Choosing moments to bound the energy of a six-site cluster with 13 bonds in the Hubbard model

The six sites have one orbital each, and the 13 bonds are 1–2–3–4–5–6, 1–3, 1–4, 1–5, 1–6, 2–4, 2–6, 3–5 and 4–6. The Hamiltonian is H = −t Σ hᵢⱼ + U Σ nᵢ↑nᵢ↓, where hᵢⱼ = Σσ (c†ᵢσ cⱼσ + h.c.) hops along a bond. Here t = 1 and U = 8, so energies are in units of t.

E₀ is the lowest energy of this finite lattice model with six electrons. Which of nine families of constraints raise a lower bound on it most?

Bounds are rounded outwards (lower ones down, upper ones up), and in the table of candidates, shares between 1.5% and 2% are rounded down. Unless stated otherwise, gaps and percentages come from the printed numbers.

The one-electron levels are −4.372, 0 (twice), 1, 1.372 and 2, so six free electrons close a shell below a gap of 1.000, at a total of −8.74. With the interaction, the best determinant found, which breaks spin symmetry with |n↑ − n↓| up to 0.93, gives E₀ ≤ −2.071, and a Lanczos vector of spin 0 over 400 determinants gives E₀ ≤ −2.463. Their difference, 0.392, serves as the correlation energy.

A ground state makes the matrix ⟨A†B⟩ positive semidefinite for A, B in any list of operators, and has ⟨A†(Σnᵢ − 6)⟩ = 0, so the least ⟨H⟩ under these conditions is a lower bound. The first list has 1, cᵢσ, nᵢ, nᵢ↑nᵢ↓, cᵢ↑cᵢ↓, the spins Sᵢ and their adjoints. Averaging over spin rotations and the 16 permutations of the sites that preserve H leaves 29 unknown moments, and the bound is −7.657. No state has the optimal moments found. They make site 1 empty, single and double with probabilities p₀ = 0.000, p₁ = 1.000 and p₂ = 0.000, for which Cauchy–Schwarz limits √(⟨h₁₂⟩² + ⟨h₁₃⟩² + ⟨h₁₄⟩² + ⟨h₁₅⟩² + ⟨h₁₆⟩²) to √(8p₁)(√p₀ + √p₂) = 0.00, yet they have √(0.707² + 0.707² + 0.00007² + 0.707² + 0.707²) = 1.41.

At site 2 the equations of motion are
  [c₂↑, H] = −c₁↑ − c₃↑ − c₄↑ − c₆↑ + 8n₂↓c₂↑,
  [n₂↓c₂↑, H] = 8n₂↓c₂↑ − (n₂↓c₁↑ − S⁻₂c₁↓ + c†₁↓c₂↑c₂↓) − (n₂↓c₃↑ − S⁻₂c₃↓ + c†₃↓c₂↑c₂↓) − (n₂↓c₄↑ − S⁻₂c₄↓ + c†₄↓c₂↑c₂↓) − (n₂↓c₆↑ − S⁻₂c₆↓ + c†₆↓c₂↑c₂↓).
They suggest some of these nine candidates, each taken together with adjoints, spin-rotated images and i ↔ j:
- Hubbard operators: nᵢ↓cᵢ↑ on the 6 sites
- bond hops: c†ᵢσ cⱼσ′ on the 13 bonds
- spin-dressed electrons: Sᶻᵢcⱼ↑ + S⁻ᵢcⱼ↓ on the 13 bonds
- charge-dressed electrons: nᵢcⱼ↑ on the 13 bonds
- exchange operators: Sᵢ·Sⱼ on the 13 bonds
- spin twists: Sᵢ×Sⱼ on the 13 bonds
- distant pair dressings: c†ₖ↓cᵢ↑cᵢ↓ on the 2 pairs i, k two bonds apart
- distant hops: c†ᵢσ cₖσ′ on the 2 pairs i, k two bonds apart
- three-site operators: the spin-½ parts of c†cc, one factor per site, on the 20 connected triples

Each round tries every candidate left. The table gives the share of the remaining gap that it closes, and the best is kept. A row ends when its family is kept. We stop after six rounds. Figures for sets whose bounds aren't printed use unrounded values.

candidate | round 1 | round 2 | round 3 | round 4 | round 5 | round 6
Hubbard operators | 68% | 16% | 5% | 53%
bond hops | 73%
spin-dressed electrons | 0% | 33% | 21%
charge-dressed electrons | 57% | 19% | 1% | 30% | 11% | 63%
exchange operators | 0% | 2% | 1% | 3% | 14% | 7%
spin twists | 0% | 0% | 0.1% | 0% | <0.1% | <0.1%
distant pair dressings | 16% | 0% | <0.1% | 8% | 13% | 25%
distant hops | 15% | 47%
three-site operators | 0% | 22% | 1.9% | 21% | 79%

round | added | moments | largest block | seconds for the kept set | E₀ ≥ | gap/correlation energy
1 | bond hops | 73 | 9 | 0.08 | −3.875 | 360%
2 | distant hops | 78 | 10 | 0.1 | −3.205 | 189%
3 | spin-dressed electrons | 108 | 10 | 0.1 | −3.052 | 150%
4 | Hubbard operators | 113 | 10 | 0.1 | −2.742 | 71%
5 | three-site operators | 301 | 27 | 0.9 | −2.522 | 15%
6 | charge-dressed electrons | 303 | 31 | 1.1 | −2.485 | 5.6%

The spin-dressed electrons work together with the bond hops: they raise the bound by under 0.001 in round 1, but by 0.460 in round 2. Once the bond hops are in, the gain from Hubbard operators falls from 3.553 to 0.227. Leaving one family out of the final set multiplies its gap by 1.00 (bond hops), 1.00 (distant hops), 13 (spin-dressed electrons), 4.9 (Hubbard operators), 12 (three-site operators) and 2.7 (charge-dressed electrons).

Here are some uncertified moments of the optima found, beside the symmetry-averaged trial state's. Some spin correlations are left out.

moment | round 1 | round 2 | round 6 | trial state
⟨n₁⟩ | 1.014 | 1.004 | 1.014 | 1.014
⟨n₂⟩ | 0.993 | 0.998 | 0.993 | 0.993
⟨n₁↑n₁↓⟩ | 0.041 | 0.040 | 0.044 | 0.042
⟨n₂↑n₂↓⟩ | 0.051 | 0.043 | 0.036 | 0.033
⟨h₁₂⟩ | 0.427 | 0.420 | 0.323 | 0.346
⟨h₁₄⟩ | 0.073 | 0.093 | 0.139 | 0.028
⟨h₂₃⟩ | 0.669 | 0.441 | 0.401 | 0.348
⟨S₁·S₂⟩ | – | – | −0.163 | −0.228
⟨S₁·S₄⟩ | – | – | 0.051 | 0.215
⟨S₂·S₃⟩ | – | – | −0.265 | −0.227

The mean occupations per one-electron orbital, each rounded on its own, are:

level | round 1 | round 2 | round 6 | trial state
−4.372 | 1.814 | 1.755 | 1.687 | 1.690
0.000 | 1.316 | 1.182 | 1.041 | 1.000
1.000 | 0.978 | 0.957 | 0.945 | 1.000
1.372 | 0.575 | 0.551 | 0.742 | 0.673
2.000 | 0.000 | 0.373 | 0.544 | 0.638

With the multipliers checked in interval arithmetic, the families kept give −2.485 ≤ E₀ ≤ −2.463. For other values of U, here is the bracket with the first list and Hubbard operators, and the share of it that one more family closes.

U | −8 | −2 | 1 | 2 | 4 | 16
E₀ ≤ | −27.216 | −12.601 | −7.086 | −5.653 | −3.878 | −1.410
E₀ ≥ | −28.178 | −12.788 | −7.179 | −6.382 | −5.361 | −2.716
bond hops | 24% | 31% | 39% | 24% | 19% | 35%
spin-dressed electrons | 16% | 51% | 79% | 61% | 57% | 90%
charge-dressed electrons | 72% | 57% | 60% | 21% | 13% | 16%
exchange operators | 0% | 0% | 0% | 0% | 0% | 0%
spin twists | 0% | 0% | 0% | 0% | 0% | 0%
distant pair dressings | 12% | 26% | 17% | 21% | 6% | 0.3%
distant hops | 0% | 0% | 0% | 3% | 0% | 0%
three-site operators | 20% | 88% | 86% | 27% | 13% | 10%